Bounds without integrals for a linear-plus-quadratic potential on the line

(a) A particle on the line has H = −d²/dx² + V with V = 2x² + 4|x| (ħ²/2m = 1). E₀ is its lowest energy. Enclose E₀ between the extremes of local energies.
(b) As in (a), with V = 9x² + 4|x|.

Bounds are rounded outwards (lower ones down, upper ones up). Gaps and percentages come from the rounded numbers as printed.

(a) The ground state has no node, so work among even states. By symmetry all formulas are written for x > 0.

The positive function φ = exp(−∫W dx) has the local energy U = Hφ/φ = V + W′ − W², and W(0) = 0 keeps it free of a kink. Barta's inequality gives E₀ ≥ inf U. If φ has finite energy, its energy is an average of U, so E₀ ≤ sup U too.

With W = ax, U = (2 − a²)x² + 4x + a, and inf U is largest near a = 1.41. For W = 4x/3,
  W′ = 4/3 and W² = 16x²/9
  U = 2x²/9 + 4x + 4/3
  U − 4/3 = 2x²/9 + 4x ≥ 0
so E₀ ≥ 4/3 > 1.33.

The same form can make sup U small instead. For W = 5x/2,
  W′ = 5/2 and W² = 25x²/4
  U = −17x²/4 + 4x + 5/2
  117/34 − U = 17x²/4 − 4x + 16/17 = (17/4)(x − 8/17)² ≥ 0
so E₀ ≤ 117/34 < 3.45. Here φ = e^(−5x²/4) decays.

So 1.33 ≤ E₀ ≤ 3.45, a gap of 69% of the zero-point energy. Numerically (uncertified) E₀ ≈ 3.066. On the same scale the lower bound misses it by 57%, and the upper by 13%.

(b) With W = ax, U = (9 − a²)x² + 4x + a, and inf U is largest near a = 3.00. For W = 3x,
  W′ = 3 and W² = 9x²
  U = 4x + 3
  U − 3 = 4x ≥ 0
so E₀ ≥ 3.

The same form can make sup U small instead. For W = 4x,
  W′ = 4 and W² = 16x²
  U = −7x² + 4x + 4
  32/7 − U = 7x² − 4x + 4/7 = 7(x − 2/7)² ≥ 0
so E₀ ≤ 32/7 < 4.58. Here φ = e^(−2x²) decays.

So 3.00 ≤ E₀ ≤ 4.58, a gap of 37% of the zero-point energy. Numerically (uncertified) E₀ ≈ 4.236. On the same scale the lower bound misses it by 29%, and the upper by 8.1%.